Two protons and six neutrons in the 0g9/2 shell with a schematic force: bounds on the lowest I = 11, T = 2 level

Two protons and six neutrons occupy one j = 9/2 orbit, a finite basis of 20 states. In MeV,
H = 3 n₁ − n₃ − 3 n₄ − 2 n₅ + 3 n₆ − n₇ + 3 n₈ − 3 n₉,
where n_J counts the pairs of angular momentum J = 0, …, 9 (isospin 1 for even J, 0 for odd). Bound E, the lowest of the 29 levels with total spin I = 11 and isospin T = 2.

Bounds are rounded outwards (lower ones down, upper ones up), and the certificate's collected terms down. Gaps and percentages come from the printed numbers.

⟨H⟩ depends only on the mean n_J ≥ 0, so minimizing it under any conditions that every state obeys bounds E from below. There are 8·7/2 = 28 pairs, so E ≥ 28·(−3) = −84. Written as a sum over pairs, T² fixes Y = n₀ + n₂ + n₄ + n₆ + n₈ at T(T + 1)/2 + 3·8·6/8 = 21. Likewise I² fixes X = 2 n₁ + 6 n₂ + 12 n₃ + 20 n₄ + 30 n₅ + 42 n₆ + 56 n₇ + 72 n₈ + 90 n₉ at I(I + 1) + 8·6·j(j + 1) = 132 + 1188 = 1320. These sum rules give −52.85, at n₄ = 411/26, n₈ = 135/26 and n₉ = 7.

The square of the rank-k multipole operator (k = 2, …, 9) can't be negative. Recoupled into pairs, it is G_k = 8 + 2 Σ R_k(J) n_J ≥ 0, with R_k(J) = −10(−1)^J{9/2 9/2 J; 9/2 9/2 k} (a 6j symbol). The isovector one (k ≥ 1) is G′_k = 24 + 2 (Σ_(J even) − 3 Σ_(J odd)) R_k(J) n_J ≥ 0. The SO(5) quasi-spin Casimir gives n₀ = [(8 − v)(18 − v)/4 + t(t + 1) − 6]/10 at seniority v and reduced isospin t. State counting allows (v, t) = (4, 1), (4, 0), (6, 2) and (6, 1), with n₀ = 1, 4/5, 3/5 and 1/5, so 1/5 ≤ n₀ ≤ 1.

Of these 19 inequalities the minimum violates six. Each step imposes the violated one that raises the bound most. Only the closest runners-up are named, and bounds come from the unrounded minima.
1. G′₁ = 24 − (198 n₀ − 570 n₁ + 174 n₂ − 450 n₃ + 118 n₄ − 234 n₅ + 30 n₆ + 78 n₇ − 90 n₈ + 486 n₉)/99 is −24.5 there. Imposing G′₁ ≥ 0 gives E ≥ −32.85, at n₄ ≈ 12.89, n₅ = 101/40, n₈ ≈ 8.11 and n₉ = 179/40. In its place, G₄ (which was −7.6) would give −38.34, G₈ (which was −5.7) would give −43.33 and n₀ ≥ 1/5 would give −51.79.
2. G₄ = 8 + (2574 n₀ + 1534 n₁ + 39 n₂ − 1041 n₃ − 1051 n₄ − 51 n₅ + 984 n₆ + 664 n₇ − 1116 n₈ + 324 n₉)/1287 is −8.53 there. Imposing G₄ ≥ 0 gives E ≥ −16.66, at n₀ ≈ 3.05, n₄ ≈ 8.67, n₅ = 101/40, n₈ ≈ 9.28 and n₉ = 179/40. In its place, G₈ (which was −2.0) would give −29.48 and n₀ ≥ 1/5 would give −31.78.
3. Imposing n₀ ≤ 1 gives E ≥ −15.15, at n₀ = 1, n₄ ≈ 9.45, n₅ = 101/40, n₆ ≈ 3.58, n₈ ≈ 6.98 and n₉ = 179/40. In its place, G₅ (which was −3.8) would give −15.35.
Now all 19 hold. For a certificate, subtract the conditions with rounded multipliers, collect terms, and give all 28 pairs the lowest coefficient:
H ≥ H − 0.895 G′₁ − 2.16 G₄ − 0.7343 (1 − n₀) − 4.674 (Y − 21) − 0.08132 (X − 1320)
≥ 166.0021 − 6.4697 n₀ − 4.8903 n₁ − 3.6544 n₂ − 4.2969 n₃ − 6.4698 n₄ − 6.4695 n₅ − 6.4697 n₆ − 5.9632 n₇ − 6.4697 n₈ − 6.4690 n₉
≥ 166.0021 − 28·6.4698 ≥ −15.16. The unrounded certificate, which isn't printed, proves the stronger −15.15.
Leaving out one group at a time, the linear program falls to −31.78 without the even-rank G_k, to −29.36 without the G′_k and to −15.35 without seniority, and can spare the odd-rank G_k.

Trial states in this sector bound E from above. One of greatest G₂, with n_J ≈ 0.48, 0.61, 3.32, 0.88, 3.89, 0.97, 4.71, 1.31, 8.60, 3.23, gives E ≤ 16.30. The best I = 11, T = 2 vector in 127 determinants (40 ms), with n_J ≈ 0.62, 0.22, 1.59, 0.64, 5.80, 1.59, 4.90, 1.75, 8.09, 2.80, gives E ≤ 8.26. The best vector's excess of 23.42 MeV over −15.16 comes from the certificate's terms (multiplier times value in the unrounded state), led by 0.895·11.7 for G′₁ (45%), 2.16·2.55 for G₄ (24%), 2.8154·1.59 for n₂ (19%), 2.1729·0.642 for n₃ (6%) and 0.5066·1.75 for n₇ (4%).

For O of the form a†a†a† (T1) or a†a†a (T2), the three-body terms of O†O + OO† ≥ 0 cancel, which leaves 49 matrix conditions on the n_J, of size ≤ 10. Step 3 violates 16, above all T2 at rank 7/2 and isospin 1/2. That one implies −13 n₀ + 14 n₁ + 29 n₂ + 147 n₃ − 14 n₄ + 23 n₅ + 5 n₆ + 41 n₇ + 6 n₈ − 32 n₉ ≥ 0, where step 3 has −171, and this cut alone gives −12.94. With all 49, a minimum (uncertified) has n_J ≈ 0.96, 0.13, 0.89, 0.39, 7.51, 1.61, 3.84, 1.45, 7.80, 3.41.
conditions | E ≥ | gap | time
sum rules | −52.85 | 648% | <1 ms
linear program | −15.15 | 248% | 2 ms
+ T1 | −13.61 | 232% | 20 ms
+ T2 | −2.54 | 115% | 50 ms
Gaps to the upper bound are shares of the 9.43 MeV of binding below 17.69, the mean energy of all T = 2 states. So −2.54 ≤ E ≤ 8.26 MeV, with the lower bound from the T2 row, whose own certificate isn't printed.

Adding ⟨H⟩ ≤ 8.26 and extremizing each n_J encloses its mean in the true lowest state.
J | linear program | + T1, T2
0 | 0.20 to 1.00 | 0.20 to 1.00
1 | 0.00 to 2.48 | 0.00 to 1.15
2 | 0.00 to 7.13 | 0.47 to 4.09
3 | 0.00 to 3.10 | 0.00 to 1.92
4 | 2.54 to 10.27 | 4.37 to 7.67
5 | 0.00 to 4.58 | 0.00 to 3.20
6 | 0.13 to 11.42 | 3.14 to 8.39
7 | 0.00 to 6.72 | 0.05 to 4.45
8 | 3.36 to 10.58 | 5.61 to 9.07
9 | 0.13 to 5.28 | 1.32 to 4.25